Raising a lower bound with T1 and T2 operators, a few at a time: one C–C π bond and one C–H σ bond of propadienone with its C1–H6 bond stretched to 1.90 Å

Propadienone (C₃H₂O, SMILES C=C=C=O, with its heavy atoms numbered from the left), with its C1–H6 bond stretched from 1.08 to 1.90 Å. Bond lengths in Å: C1–C2 1.32. We keep 4 electrons in 4 localized RHF/cc-pVDZ orbitals, and freeze the other 24. Filled in the mean field: 1 = σ(C1–H6), 2 = π(C1–C2). Empty: 3 = π*(C1–C2), 4 = σ*(C1–H6).

Let a_p and b_p remove an up and a down electron from orbital p, and E_pq = a_p†a_q + b_p†b_q. Then H = Σ h_pq E_pq + ½ Σ (pq|rs) (E_pq E_rs − δ_qr E_ps) is defined by these rounded integrals, with h_pq = h_qp and (pq|rs) = (qp|rs) = (rs|pq). Any others are set to zero. That can drop small repulsion integrals, apart from their mean field, which we add to h. With that and the rounding, this H is only a model of the active space. Energies are in millihartree.
h11 = −1494, h22 = −1454, h33 = −1217, h44 = −1249, h14 = −160, h23 = −101
(11|11) = 477, (11|22) = 284, (11|33) = 338, (11|44) = 473, (22|22) = 438, (22|33) = 448, (22|44) = 310, (33|33) = 509, (33|44) = 372, (44|44) = 503
(12|12) = 8, (13|13) = 16, (14|14) = 155, (23|23) = 125, (24|24) = 8, (34|34) = 17
(11|14) = 2, (11|23) = 70, (22|14) = 82, (22|23) = −29, (33|14) = 114, (33|23) = 25, (44|14) = 10, (44|23) = 71
(12|13) = 10, (12|24) = 6, (12|34) = 10, (13|24) = 9, (13|34) = 15, (14|23) = 38, (24|34) = 9

E₀ is the lowest energy of this finite-basis H for 4 electrons with total spin 0. ⟨H⟩ is linear in the moments γ_pq = ⟨E_pq⟩ and Γ(pq|rs) = ⟨E_pq E_rs⟩ − δ_qr γ_ps, the spin-free one- and two-electron reduced density matrices (RDMs). As H is real, we can take the state to be real, with γ_pq = γ_qp and Γ(pq|rs) = Γ(rs|pq) = Γ(qp|sr). Minimizing ⟨H⟩ over all values of the moments that meet a chosen set of necessary conditions is a semidefinite program, and gives a lower bound (the variational 2-RDM method, or bootstrap).

Our operators are the excitations E_pq, the triplet excitations M_pq = √6 b_p†a_q, the singlet pairs S_pq = b_q a_p + b_p a_q, the triplet pairs T_pq = √6 a_q a_p, the hole pairs S† and T†, and c_p = √2 a_p and c†. The square roots only clear fractions. Averaging a state over all directions of its spin leaves γ and Γ unchanged, so we always do so, for trial states too. Then γ and Γ determine the averages of our operators' products, through ⟨a_p†a_q⟩ = γ_pq/2, ⟨a_p†b_r†b_s a_q⟩ = [2Γ(pq|rs) + Γ(ps|rq)]/6 and ⟨a_p†a_r†a_s a_q⟩ = [Γ(pq|rs) − Γ(ps|rq)]/6, and the same with a and b exchanged.

The N-representability conditions that we impose are:
- Sum rules, two for the number of electrons and one for the total spin: Σ γ_pp = 4, Σ_r Γ(pq|rr) = 3γ_pq and Σ_r Γ(pr|rq) = 0.
- The square O†O has ⟨O†O⟩ ≥ 0 for every real combination O of the operators in a chosen basis, so that their moment matrix ⟨A†B⟩ is positive semidefinite. It has a block for each type of operator, and the constant 1 counts as type E. Complete blocks give the P (S, T), Q (S†, T†) and G (E, M) conditions.

For a cubic operator O, the three-body terms cancel in the anticommutator {O†, O} = O†O + OO†, which we take as its square. So ⟨{O†, O}⟩ ≥ 0 is one more condition on the same moments (Erdahl). Cubic operators in the basis get blocks of their own, with entries ⟨{A†, B}⟩. The blocks Ec and Ma hold the products E_pq c_r (spin 1/2) and M_pq a_r (spin 3/2), and if complete they give the T2 condition. Sc and Ta hold S_pq c_r (spin 1/2) and T_pq a_r (spin 3/2), and give T1. Not all are independent, as S_pq c_r + S_qr c_p + S_rp c_q = 0. As in the T2′ condition, block Ec can also take linear operators L′ and L″, through ⟨(O + L′)†(O + L′) + (O + L″)(O + L″)†⟩ ≥ 0. We still write this as ⟨{O†, O}⟩, counting L′ and L″ among O's terms and marking them, as in c1′ and c1″.

This H is small enough to diagonalize, so we do that first. To make a trial state, we take the main kets of the exact lowest state, and optimize and round their amplitudes. This trial state, which we don't normalize, gives an upper bound. In its kets, pq creates the singlet pair a_p†b_q† + a_q†b_p†, and pp creates a_p†b_p†.
ψ = 500|11 22⟩ − 116|22 44⟩ − 82|11 33⟩ + 20|33 44⟩ + 14|12 34⟩ + 10|11 23⟩ − 6|22 33⟩ − 4|14 23⟩ − 3|11 44⟩ + 3|14 33⟩ − 2|23 44⟩
Its energy is U ≈ −3921.374, and its correlation energy, counted from its first ket, is 60. The orbitals hold 1.89, 1.94, 0.06 and 0.11 electrons. By the gap we mean U minus the lower bound, and by a gain or loss a rise or fall of the lower bound. We also use E₀ to judge our progress and decide when to stop.

We start with every linear and quadratic operator in the basis. The bound is then −3923.406.

At each step we look for single operators or small groups that would rule out the current minimizer, and shortlist them, mainly by cheap estimates that use ψ. We try each candidate by solving again, and keep the one that raises the bound most per operator. Those that we show or work through are picked afterwards: the winner, and a sample that favours large gains and violations. Choices are made before rounding, and ties or very near ties are broken arbitrarily. Gains, losses and computed bounds follow from the rounded gaps, so a very small gain or loss shows as zero. Moments, matrix entries, weights and other diagnostics are each rounded from unrounded values, so they can disagree in the last digits, or show as zero when small. Numbers are computed in floating point unless they are called proved. Proved bounds are rounded outwards, and the windows between them come from the printed numbers, as do percentages. By the minimizer we mean the optimal moments, taken near their analytic centre if they aren't unique.

In tables, O combines the new operators, and perhaps some already in the basis, so that its square has a negative average at the minimizer.

Steps 1 to 3, showing only what we keep:
step | gap | add | O | ⟨{O†, O}⟩ | in ψ | gain
1 | 2.032 | S34c1, S44c2 | S34c1 + 0.2 S44c2 | −0.026 | 0.0018 | 1.043
2 | 0.989 | S33c2 | S33c2 − 0.1 S44c2 | −0.0082 | 0.0017 | 0.123
3 | 0.866 | S13c4 | S13c4 | −0.0042 | 0.0015 | 0.233

The dual solution is a certificate: it writes ⟨H⟩ as the bound plus nonnegative terms, such as weighted squares. A term's slack is its value in ψ, so the slacks add up to the gap and show where the bound, or ψ, falls short. In a tight certificate, an operator's square can therefore have a large weight only if the operator nearly annihilates ψ. A certificate's split into squares isn't unique, so squares that we quote in different places can come from different splits. If a square averages to −v at the minimizer, forcing it up to zero should raise the bound by about kv²/2, where k is its stiffness. A new operator often gains more than that, since it allows other squares too. One extra solve gives the stiffness of every square: 1/k = gᵀ(∇²Φ)⁻¹g, where g is the gradient of that average with respect to the independent moments, and Φ = −μ Σ log det is the interior-point solver's barrier, summed over the blocks and scalar inequalities, at the central path's point with μ = gap/200.

Step 4. The gap is 0.633. We try 22 candidates, and show 9.
Slack in each block or other part of the certificate, leaving out any that rounds to zero: E 0.46, M 0.02, S 0.08, S† 0.03, Sc 0.04.
Terms with most slack, taking at most one from each block: the square of E14 − 0.33 E44 − 0.33 E11 + 0.65 + … with weight 219 has 0.29; the square of S34 + 0.1 S13 + 0.07 S12 + … with weight 25 has 0.07.
add | lowest eigenvector of the enlarged matrix | eigenvalue −v | eigenvector's square in ψ | k | kv²/2 | gain
M13a4, M31a4 | M31a4 − 0.022 M13a4 | −0.0012 | 0.00072 | 19000 | 0.014 | 0.016
S11c2 | 0.9 S33c2 + 0.4 S34c1 + 0.1 S44c2 + 0.03 S11c2 + … | −0.0020 | 0.0010 | 7800 | 0.016 | 0.042
S11c3, S12c4 | 0.7 S12c4 + 0.6 S13c4 − 0.2 S33c2 − 0.1 S34c1 + … | −0.0041 | 0.00028 | 3300 | 0.028 | 0.054
S11c3, S12c4, S14c2 | 0.5 S13c4 − 0.5 S14c2 + 0.5 S12c4 − 0.3 S34c1 + … | −0.0060 | 0.00059 | 1600 | 0.029 | 0.055
S11c3, S14c2 | 0.7 S14c2 − 0.5 S13c4 + 0.4 S34c1 + 0.3 S33c2 + … | −0.0045 | 0.00037 | 2300 | 0.023 | 0.036
S12c4 | 0.9 S13c4 + 0.4 S34c1 − 0.3 S33c2 + 0.2 S12c4 + … | −0.0012 | 0.00069 | 18000 | 0.013 | 0.015
S13c2, S23c4, S33c1 | 0.7 S13c2 − 0.7 S23c4 + 0.07 S33c1 | −0.0027 | 0.00067 | 4100 | 0.015 | 0.011
S13c2, S33c1, S34c2 | 0.7 S34c2 + 0.7 S13c2 + 0.1 S33c1 | −0.0037 | 0.00030 | 3800 | 0.026 | 0.016
S24c1 | 0.7 S34c1 − 0.6 S24c1 + 0.3 S13c4 + 0.2 S33c2 + … | −0.0020 | 0.00033 | 5000 | 0.010 | 0.022
We keep S11c2, which takes three electrons from σ(C1–H6) and π(C1–C2). The new certificate has S11c2 in the square of S33c2 + 0.93 S34c1 − 0.77 S13c4 + 0.018 S11c2 + …, with weight 26, and its cross terms with S11c2 supply 3.7 of the coefficient 16 of Γ(13|13) in ⟨H⟩.

Step 5. The gap is 0.591. We try 22 candidates, and show 8.
The minimizer has γ44 = 0.1076 (0.1060 in ψ) and Γ(11|23) = 0.0595 (0.0610 in ψ; coefficient 140 in ⟨H⟩, counting every term with this moment). For A = S13c4, B = S12c4, C = S14c2 and D = S11c3,
⟨{A†, A}⟩ = 4 − 2γ11 − 2γ33 − 2γ44 + 2Γ(11|33) + Γ(11|44) + 2Γ(13|31) + Γ(33|44) = 0.0010
⟨{A†, B}⟩ = −2γ23 + 2Γ(11|23) + 2Γ(12|31) + Γ(23|44) = −0.0047, ⟨{B†, B}⟩ = 4 − 2γ11 − 2γ22 − 2γ44 + 2Γ(11|22) + Γ(11|44) + 2Γ(12|21) + Γ(22|44) = 0.018
⟨{A†, C}⟩ = γ23 − Γ(11|23) − Γ(12|31) + Γ(24|43) = 0.0041, ⟨{B†, C}⟩ = −2 + γ11 + γ22 + γ44 − Γ(11|22) − Γ(11|44) − Γ(12|21) − Γ(14|41) + Γ(24|42) = −0.0132, ⟨{C†, C}⟩ = 4 − 2γ11 − 2γ22 − 2γ44 + Γ(11|22) + 2Γ(11|44) + 2Γ(14|41) + Γ(22|44) = 0.010
⟨{A†, D}⟩ = 2γ14 − 2Γ(11|14) + 2Γ(13|34) = 0.004, ⟨{B†, D}⟩ = 2Γ(12|34) = −0.103, ⟨{C†, D}⟩ = 2Γ(14|32) = 0.078, ⟨{D†, D}⟩ = 8 − 8γ11 − 4γ33 + 4Γ(11|11) + 4Γ(11|33) = 0.61
So O = A + 0.8B − 0.7C + 0.2D has ⟨{O†, O}⟩ = −0.010, against 0.0007 in ψ.
Adding S11c3, S12c4 and S14c2 would give the enlarged matrix the lowest eigenvalue −0.0060, whose eigenvector's square has stiffness 1600, which suggests a gain of 0.029. They gain 0.184, and separately they gain 0.011, 0.017 and 0.034.
Other candidates:
add | eigenvector | −v | in ψ | k | kv²/2 | gain
M11a2, M12a4, M22a3 | 0.7 M22a3 + 0.7 M11a2 − 0.09 M12a4 | −0.0018 | 0.00049 | 3400 | 0.006 | 0.005
M11a4, M31a3, M32a4 | 0.8 M31a3 − 0.5 M11a4 + 0.2 M32a4 | −0.0023 | 0.0011 | 4900 | 0.013 | 0.010
M11a4, M31a3, M33a4 | 0.8 M33a4 − 0.5 M11a4 + 0.4 M31a3 | −0.0018 | 0.00072 | 5000 | 0.008 | 0.009
M33a4, M41a4 | 0.9 M33a4 − 0.5 M41a4 | −0.00042 | 0.0012 | 5400 | <0.001 | 0.001
S11c3, S14c2 | 0.8 S14c2 − 0.5 S13c4 + 0.3 S33c2 + 0.3 S34c1 + … | −0.0045 | 0.00072 | 2300 | 0.023 | 0.133
S14c2 | 0.8 S13c4 − 0.5 S33c2 − 0.4 S14c2 + 0.09 S34c1 + … | −0.0014 | 0.00095 | 9700 | 0.010 | 0.034
S24c1 | 0.7 S34c1 − 0.6 S24c1 + 0.3 S13c4 + 0.3 S33c2 + … | −0.0016 | 0.00022 | 5300 | 0.007 | 0.022
We keep S11c3 and S14c2. The new certificate has S11c3 in the square of S14c2 − 0.75 S13c4 − 0.51 S34c1 − 0.1 S11c3 + …, with weight 57, and its cross terms with S11c3 supply 5.4 of the coefficient 30 of Γ(13|34) in ⟨H⟩.

Step 6. The gap is 0.458. We try 22 candidates, and show 9.
Terms with most slack: the square of E23 + 0.35 E14 + 0.18 E32 + 0.13 E41 + … with weight 211 has 0.15; the square of S12† + 0.07 S34† − 0.05 S24† + … with weight 43 has 0.11; the square of S14c2 − 0.68 S13c4 − 0.54 S34c1 + 0.19 S33c2 + … with weight 57 has 0.041.
(a) The minimizer has Γ(14|33) = −0.008 (−0.004 in ψ; coefficient 228 in ⟨H⟩) and Γ(11|33) = 0.109 (0.104 in ψ). For A = M12a3 and B = M42a3,
⟨{A†, A}⟩ = 3γ11 − 2Γ(11|22) − 2Γ(11|33) − Γ(12|21) − Γ(13|31) + Γ(22|33) − Γ(23|32) = 0.0022
⟨{A†, B}⟩ = 3γ14 − Γ(12|24) − Γ(13|34) − 2Γ(14|22) − 2Γ(14|33) = 0.0032, ⟨{B†, B}⟩ = 3γ44 + Γ(22|33) − 2Γ(22|44) − Γ(23|32) − Γ(24|42) − 2Γ(33|44) − Γ(34|43) = 0.0019
So O = A − B has ⟨{O†, O}⟩ = −0.0023, against 0.0020 in ψ.
Adding M12a3 and M42a3 would give eigenvalue −0.0012 and stiffness 220000, so we expect 0.16. They gain 0.043, though neither helps alone.
(b) The minimizer has Γ(14|33) = −0.008 (−0.004 in ψ; coefficient 228 in ⟨H⟩) and Γ(13|31) = −0.0565 (−0.0535 in ψ; coefficient 16 in ⟨H⟩). For A = S13c2, B = S34c2 and C = S23c1,
⟨{A†, A}⟩ = 4 − 2γ11 − 2γ22 − 2γ33 + Γ(11|22) + 2Γ(11|33) + 2Γ(13|31) + Γ(22|33) = 0.0015
⟨{A†, B}⟩ = −2γ14 + 2Γ(13|34) + Γ(14|22) + 2Γ(14|33) = −0.0070, ⟨{B†, B}⟩ = 4 − 2γ22 − 2γ33 − 2γ44 + Γ(22|33) + Γ(22|44) + 2Γ(33|44) + 2Γ(34|43) = 0.018
⟨{A†, C}⟩ = −2 + γ11 + γ22 + γ33 − Γ(11|33) + Γ(12|21) − Γ(13|31) − Γ(22|33) − Γ(23|32) = 0.0020, ⟨{B†, C}⟩ = γ14 + Γ(12|24) − Γ(13|34) − Γ(14|33) = 0.005, ⟨{C†, C}⟩ = 4 − 2γ11 − 2γ22 − 2γ33 + Γ(11|22) + Γ(11|33) + 2Γ(22|33) + 2Γ(23|32) = 0.012
So O = A + 0.4B − 0.3C has ⟨{O†, O}⟩ = −0.0025, against 0.00081 in ψ.
Adding S13c2, S23c1 and S34c2 would give eigenvalue −0.0021 and stiffness 5100, so we expect 0.011. They gain 0.009, though none of them helps alone.
Gains from other candidates: M11a4, M33a4 and M41a4 → 0.016; M12a4 and M22a3 → 0.001; M12a4, M22a3 and M43a4 → 0.001; M32a4, M33a4 and M41a4 → 0.004; S12c4 → 0.051; S13c2, S33c1 and S34c2 → 0.016; S24c1 → 0.051.
We keep S12c4, which takes three electrons from σ(C1–H6), π(C1–C2) and σ*(C1–H6). Since S12c4 takes an electron from the nearly empty σ*(C1–H6), and its adjoint puts an electron into the nearly full π(C1–C2), both nearly annihilate ψ, and its square averages to only 0.015 there. The new certificate has S12c4 in the square of S13c4 + 0.42 S12c4 − 0.19 S34c1 − 0.11 S33c2 + …, with weight 69, and its cross terms with S12c4 supply 127 of the coefficient 140 of Γ(11|23) in ⟨H⟩.

Step 7. The gap is 0.407. We try 22 candidates, and show 9.
(a) The minimizer has Γ(22|44) = 0.207 (0.202 in ψ) and Γ(14|33) = −0.008 (−0.004 in ψ; coefficient 228 in ⟨H⟩). For A = M42a3 and B = M12a3,
⟨{A†, A}⟩ = 3γ44 + Γ(22|33) − 2Γ(22|44) − Γ(23|32) − Γ(24|42) − 2Γ(33|44) − Γ(34|43) = 0
⟨{A†, B}⟩ = 3γ14 − Γ(12|24) − Γ(13|34) − 2Γ(14|22) − 2Γ(14|33) = 0.0019, ⟨{B†, B}⟩ = 3γ11 − 2Γ(11|22) − 2Γ(11|33) − Γ(12|21) − Γ(13|31) + Γ(22|33) − Γ(23|32) = 0.0018
So O = A − 0.6B has ⟨{O†, O}⟩ = −0.0016, against 0.0014 in ψ.
Adding M12a3 and M42a3 would give eigenvalue −0.0012 and stiffness 100000, so we expect 0.072. They gain 0.026, though neither helps alone.
(b) For A = M11a4, B = M22a4 and C = M23a4,
⟨{A†, A}⟩ = 3γ11 − 3Γ(11|11) − Γ(11|44) − 2Γ(14|41) = 0.00868
⟨{A†, B}⟩ = −Γ(11|22) − 2Γ(12|21) = −0.01213, ⟨{B†, B}⟩ = 3γ22 − 3Γ(22|22) − Γ(22|44) − 2Γ(24|42) = 0.0177
⟨{A†, C}⟩ = −Γ(11|23) − 2Γ(12|31) = 0.001, ⟨{B†, C}⟩ = −3Γ(22|23) + Γ(23|44) − Γ(24|43) = −0.110, ⟨{C†, C}⟩ = 3γ22 − 2Γ(22|33) − 2Γ(22|44) − Γ(23|32) − Γ(24|42) + Γ(33|44) − Γ(34|43) = 5.51
So O = A + 0.76B + 0.01C has ⟨{O†, O}⟩ = −0.00064, against 0.00019 in ψ.
Adding M11a4, M22a4 and M23a4 would give eigenvalue −0.00049 and stiffness 380000, so we expect 0.046. They gain 0.039, though none of them helps alone.
(c) The minimizer has γ33 = 0.0585 (0.0575 in ψ). For A = S22c3 and B = S12c4,
⟨{A†, A}⟩ = 8 − 8γ22 − 4γ33 + 4Γ(22|22) + 4Γ(22|33) = 0.0003
⟨{A†, B}⟩ = 2Γ(12|43) = −0.0055, ⟨{B†, B}⟩ = 4 − 2γ11 − 2γ22 − 2γ44 + 2Γ(11|22) + Γ(11|44) + 2Γ(12|21) + Γ(22|44) = 0.017
So O = A + 0.3B has ⟨{O†, O}⟩ = −0.0015, against 0.00014 in ψ.
Adding S22c3 would give eigenvalue −0.0018 and stiffness 9200, so we expect 0.015. It gains 0.023.
Gains from other candidates: M11a3 and M21a4 → 0.014; M21a4 and M22a3 → 0.013; M31a3 and M42a3 → 0.020; S11c4, S33c1 and S44c1 → 0.060; S11c4 and S44c1 → 0.026; S33c1 and S44c1 → 0.027.
We keep S22c3, which takes three electrons from π(C1–C2) and π*(C1–C2). Since S22c3 takes an electron from the nearly empty π*(C1–C2), and its adjoint puts an electron into the nearly full π(C1–C2), both nearly annihilate ψ, and its square averages to only 0.0013 there. The new certificate has S22c3 in the square of S22c3 + 0.61 S12c4 − 0.21 S14c2 + 0.15 S33c2 + …, with weight 24, and its cross terms with S22c3 supply −28 of the coefficient −58 of Γ(22|23) in ⟨H⟩.

Step 8. The gap is 0.384. We try 16 candidates, and show 6.
Slack by part: E 0.172, M 0.007, S 0.113, S† 0.051, Sc 0.041.
Gains from some candidates: M12a3, M32a4 and M42a3 → 0.046; M41a4 and M42a3 → 0.003; S11c4, S33c1 and S44c1 → 0.046; S11c4, S34c2 and S44c1 → 0.044; S34c2 and S44c1 → 0.003; S44c3 → 0.003.
A larger group can help where its members can't. So when progress is slow, we may also add many of a block's operators at once, and repeatedly drop those that the certificate needs least. Of the groups along the way that are small enough for one step (never over 14) and keep over 15% of the gain that the pruning starts with, we take the one that gains most per operator. Blocks that are hardly violated or lack fewer than four operators are left out. A dash means that the operators added gain too little to be worth pruning, or that pruning left no such group. In block Ec the pruning starts from only 64 of the missing operators.
block | lowest eigenvalue if complete | missing operators | gain from all | group left by pruning | its gain | per operator
Ec | −0.0057 | 72 | 0.313 | E12c4, E13c4, E14c2, E14c3, E22c3, E23c2, E23c3, E33c2, E41c2, E43c1 | 0.063 | 0.0063
Ma | −0.0034 | 24 | 0.129 | M12a3, M21a3, M22a4, M31a2, M31a3, M32a4, M42a3 | 0.106 | 0.015
Sc | −0.0040 | 15 | 0.129 | S12c3, S22c1, S22c4, S23c1, S33c1, S34c2 | 0.109 | 0.018
We keep S12c3, S22c1, S22c4, S23c1, S33c1 and S34c2.

Step 9. The gap is 0.275. We try 16 candidates, and show 7.
Gains from some candidates: M12a4, M21a4 and M41a2 → 0.001; S11c4, S23c4 and S33c4 → 0.013; S11c4, S24c3 and S33c4 → 0.013; S11c4 and S33c4 → 0.011; S24c3 → 0.002; S44c1 → 0.002; S44c3 → 0.003.
We again add many operators at once and prune them. In block Ec the pruning starts from only 64 of the missing operators.
block | lowest eigenvalue if complete | missing operators | gain from all | group left by pruning | its gain | per operator
Ec | −0.0059 | 72 | 0.204 | E11c4, E13c3, E14c1, E14c4, E21c3, E22c1, E23c4, E24c3, E33c1, E34c2, E34c3, E41c4, E44c1, c1′ | 0.098 | 0.0070
Ma | −0.00077 | 24 | 0.020 | M12a3, M21a3, M22a4, M31a2, M31a3, M32a4, M42a3 | 0.010 | 0.0014
Sc | −0.00087 | 9 | 0.020 | S33c4, S44c3 | 0.011 | 0.0055
We keep E11c4, E13c3, E14c1, E14c4, E21c3, E22c1, E23c4, E24c3, E33c1, E34c2, E34c3, E41c4, E44c1 and c1′.

Step 10. The gap is 0.177. We try 31 candidates, and show 8.
Terms with most slack: the square of E23 + 0.47 E14 + 0.18 E32 + 0.15 E41 + … with weight 106 has 0.079; the square of c1′ − 0.59 E44c1 + 0.55 E14c4 − 0.51 E33c1 + … with weight 50 has 0.068.
(a) For A = S23c1, B = S22c4, C = S22c1 and D = S33c4,
⟨{A†, A}⟩ = 4 − 2γ11 − 2γ22 − 2γ33 + Γ(11|22) + Γ(11|33) + 2Γ(22|33) + 2Γ(23|32) = 0.01087
⟨{A†, B}⟩ = 2Γ(14|32) = 0.06946, ⟨{B†, B}⟩ = 8 − 8γ22 − 4γ44 + 4Γ(22|22) + 4Γ(22|44) = 0.609
⟨{A†, C}⟩ = −4γ23 + 2Γ(11|23) + 4Γ(22|23) = 0.1458, ⟨{B†, C}⟩ = −4γ14 + 4Γ(14|22) = 0.018, ⟨{C†, C}⟩ = 8 − 4γ11 − 8γ22 + 4Γ(11|22) + 4Γ(22|22) = 7.35
⟨{A†, D}⟩ = 2Γ(14|23) = −0.1834, ⟨{B†, D}⟩ = 4Γ(23|23) = −1.275, ⟨{C†, D}⟩ = 0, ⟨{D†, D}⟩ = 8 − 8γ33 − 4γ44 + 4Γ(33|33) + 4Γ(33|44) = 7.35
So O = A − 0.1B − 0.02C + 0.008D has ⟨{O†, O}⟩ = −0.00018, against 0.00017 in ψ.
Adding S33c4 would give eigenvalue −0.00027 and stiffness 160000, so we expect 0.006. It gains 0.010.
(b) The minimizer has Γ(24|34) = −0.0007 (−0.0003 in ψ; coefficient 18 in ⟨H⟩). For A = S44c1, B = S23c1 and C = S22c4,
⟨{A†, A}⟩ = 8 − 4γ11 − 8γ44 + 4Γ(11|44) + 4Γ(44|44) = 0.0012
⟨{A†, B}⟩ = 4Γ(24|34) = −0.0028, ⟨{B†, B}⟩ = 4 − 2γ11 − 2γ22 − 2γ33 + Γ(11|22) + Γ(11|33) + 2Γ(22|33) + 2Γ(23|32) = 0.0109
⟨{A†, C}⟩ = −4Γ(12|42) = 0.0006, ⟨{B†, C}⟩ = 2Γ(14|32) = 0.069, ⟨{C†, C}⟩ = 8 − 8γ22 − 4γ44 + 4Γ(22|22) + 4Γ(22|44) = 0.61
So O = A + 0.7B − 0.09C has ⟨{O†, O}⟩ = −0.0012, against 0.0012 in ψ.
Adding S44c1 would give eigenvalue −0.0019 and stiffness 4600, so we expect 0.008. It gains 0.006.
Gains from other candidates: E12c3, E13c2 and E43c3 → 0.007; E13c2 → 0.004; E21c2 → 0.007; S11c4 → 0.006; S11c4, S23c4 and S33c4 → 0.018; S23c4 → 0.005.
We keep S33c4, which takes three electrons from π*(C1–C2) and σ*(C1–H6).

Step 11. The gap is 0.167. We try 30 candidates, and show 9.
Slack by part: E 0.072, S 0.001, S† 0.010, Ec 0.066, Sc 0.018.
The minimizer has Γ(12|13) = −0.0001 (0.0005 in ψ; coefficient 20 in ⟨H⟩) and Γ(33|44) = 0.006 (0.010 in ψ). For A = S11c4, B = S23c4, C = S33c1 and D = S33c4,
⟨{A†, A}⟩ = 8 − 8γ11 − 4γ44 + 4Γ(11|11) + 4Γ(11|44) = 0.0013
⟨{A†, B}⟩ = 4Γ(12|13) = −0.0005, ⟨{B†, B}⟩ = 4 − 2γ22 − 2γ33 − 2γ44 + 2Γ(22|33) + Γ(22|44) + 2Γ(23|32) + Γ(33|44) = 0.0110
⟨{A†, C}⟩ = −4Γ(13|43) = 0.000, ⟨{B†, C}⟩ = 2Γ(14|32) = 0.069, ⟨{C†, C}⟩ = 8 − 4γ11 − 8γ33 + 4Γ(11|33) + 4Γ(33|33) = 0.61
⟨{A†, D}⟩ = 4Γ(13|13) = −0.086, ⟨{B†, D}⟩ = −4γ23 + 4Γ(23|33) + 2Γ(23|44) = −0.146, ⟨{C†, D}⟩ = −4γ14 + 4Γ(14|33) = −0.02, ⟨{D†, D}⟩ = 8 − 8γ33 − 4γ44 + 4Γ(33|33) + 4Γ(33|44) = 7.35
So O = A + B − 0.1C + 0.03D has ⟨{O†, O}⟩ = −0.0036, against 0.00091 in ψ.
Adding S11c4 and S23c4 would give eigenvalue −0.0023 and stiffness 2700, so we expect 0.007. They gain 0.008, and separately they gain 0.006 and 0.002.
Gains from other candidates: E11c1, E12c3 and E13c2 → 0.006; E21c2 → 0.007; E23c1 → 0.005; E31c2 → 0.006; E32c1 → 0.004; S11c4 → 0.006; S44c1 → 0.008; S44c3 → 0.007.
We keep S44c1, which takes three electrons from σ(C1–H6) and σ*(C1–H6). The new certificate has S44c1 in the square of S12c3 + 0.94 S23c1 − 0.81 S34c2 + 0.22 S44c1 + …, with weight 37.

Step 12. The gap is 0.159. We try 30 candidates, and show 7.
add | eigenvector | −v | in ψ | k | kv²/2 | gain
E21c2 | 0.6 c1′ − 0.4 E22c1 − 0.4 E44c1 − 0.3 E21c2 + … | −0.000057 | 0.00047 | 2300000 | 0.004 | 0.005
E23c1 | 0.5 E14c1 + 0.5 E44c1 − 0.4 c1′ − 0.09 E23c1 + … | −0.00037 | 0.00079 | 27000 | 0.002 | 0.004
E31c2 | 0.6 c1′ − 0.4 E44c1 + 0.4 E14c4 + 0.006 E31c2 + … | −0.000077 | 0.00067 | 950000 | 0.003 | 0.005
E41c1 | 0.7 c1′ − 0.4 E33c1 + 0.3 E14c4 + 0.003 E41c1 + … | −0.000014 | 0.00050 | 8300000 | 0.001 | 0.001
S11c4 | 0.7 S11c4 − 0.7 S34c2 + 0.2 S44c1 − 0.1 S33c1 + … | −0.00080 | 0.000015 | 11000 | 0.004 | 0.005
S11c4, S23c4 | 0.7 S11c4 + 0.6 S23c4 − 0.3 S34c2 − 0.1 S33c1 + … | −0.0019 | 0.00004 | 1900 | 0.003 | 0.006
S44c3 | 0.7 S33c2 + 0.5 S13c4 − 0.3 S12c4 − 0.014 S44c3 + … | −0.00013 | 0.000060 | 130000 | 0.001 | 0.001
We keep E21c2, which takes two electrons from σ(C1–H6) and π(C1–C2) and puts one into π(C1–C2). The new certificate has E21c2 in the square of c1′ − 0.59 E22c1 − 0.51 E33c1 − 0.29 E21c2 + 0.16 E41c4 + …, with weight 67, and its cross terms with E21c2 supply 6.3 of the coefficient 8 of Γ(24|42) in ⟨H⟩.

Steps 13 to 19, showing only what we keep:
step | gap | add | O | ⟨{O†, O}⟩ | in ψ | gain
13 | 0.154 | S11c4 | S34c2 − 0.9 S11c4 + 0.13 S33c1 − 0.02 S33c4 − 0.01 S22c1 | −0.0013 | 0.00042 | 0.008
14 | 0.146 | E32c1 | (no short one found with round coefficients and a sizeable violation) | – | – | 0.002
15 | 0.144 | E22c4, E23c1, E24c2 | (no short one found with round coefficients and a sizeable violation) | – | – | 0.014
16 | 0.130 | E11c1 | (no short one found with round coefficients and a sizeable violation) | – | – | 0.002
17 | 0.128 | E33c4 | (no short one found with round coefficients and a sizeable violation) | – | – | 0.002
18 | 0.126 | E12c2 | (no short one found with round coefficients and a sizeable violation) | – | – | 0.002
19 | 0.124 | E31c2 | (no short one found with round coefficients and a sizeable violation) | – | – | 0.001

At steps 14, 16 and 18 we also tried adding many operators at once and pruning them, but got no better small group. With 41 operators added, the bound is −3921.497 and the gap is 0.123. We stop here, after trying two more steps and undoing them, because they gain little per operator. The first one's best candidate, S23c4, would gain only 0.002. Adding many operators at once and pruning them gives no better small group.

To judge what completing one block would gain, we can add up kv²/2 over the negative eigenvectors that it would have at the last minimizer:
block | lowest eigenvalue | Σ kv²/2 | gain
Ec | −0.0024 | 0.038 | 0.052
Ma | −0.000074 | 0.001 | 0.003
Sc | −0.000077 | 0.001 | 0.003
Ta | 0 | 0 | 0.000
Completing every cubic block would leave a gap of 0.070.

Call an orbital full if it holds over 1.5 electrons in ψ, empty if under 0.5, and otherwise half-full. This is what the bound loses when a whole class of operators is taken out of the basis, leaving aside the constant and any linear operators:
block | takes electrons from | puts them into | operators | loss
Ec | full, full | full | 4 | 0.044
Ec | empty, full | full | 6 | 0.072
Ec | empty, empty | full | 4 | 0.139
Ec | full, full | empty | 2 | 0.016
Ec | empty, full | empty | 4 | 0.139
Ec | empty, empty | empty | 2 | 0.042
Sc | full, full, full | – | 2 | 0.037
Sc | empty, full, full | – | 8 | 0.092
Sc | empty, empty, full | – | 7 | 0.085
Sc | empty, empty, empty | – | 1 | 0.007

The sum-of-squares certificate for the conditions that we chose, rounded to rational numbers and verified in exact arithmetic, proves E₀ ≥ −3921.497. These are some of its main squares:
weight | operator | slack
85 | S22† − 0.24 S23† + 0.16 S33† + … | 0.003
80 | E23 + 0.63 E14 + 0.19 E41 − 0.19 + … | 0.069
74 | S14c2 − 0.4 S22c3 + 0.29 S12c4 − 0.18 S34c1 + … | 0.007
32 | E34c3 − 0.76 E24c2 − 0.72 E11c1 + 0.72 E44c1 + … | 0.038
31 | S23c1 + 0.27 S11c4 − 0.23 S34c2 − 0.11 S22c4 + … | 0.001
13 | S12c3 − 0.51 S34c2 + 0.13 S22c4 − 0.08 S33c1 + … | 0.0001
To see why S22† and S33† go together, note that S22†|11 33⟩ = S33†|11 22⟩. These kets have amplitudes −82 and 500 in ψ, so they cancel in S22† + 0.16 S33†. Its square averages to 0.0005 in ψ, against 0.11 for S22† alone.
Note that E14|22 44⟩ = E41|11 22⟩. These kets have amplitudes −116 and 500 in ψ, so they cancel in E14 + 0.23 E41. Its square averages to 0.0039 in ψ, against 0.11 for E14 alone.

With the trial state, we have proved −3921.497 ≤ E₀ ≤ −3921.373, a window of 0.124, or 0.21% of ψ's correlation energy. Our earlier diagonalization gave E₀ ≈ −3921.381, so the lower bound is off by 0.116 and the upper by 0.008.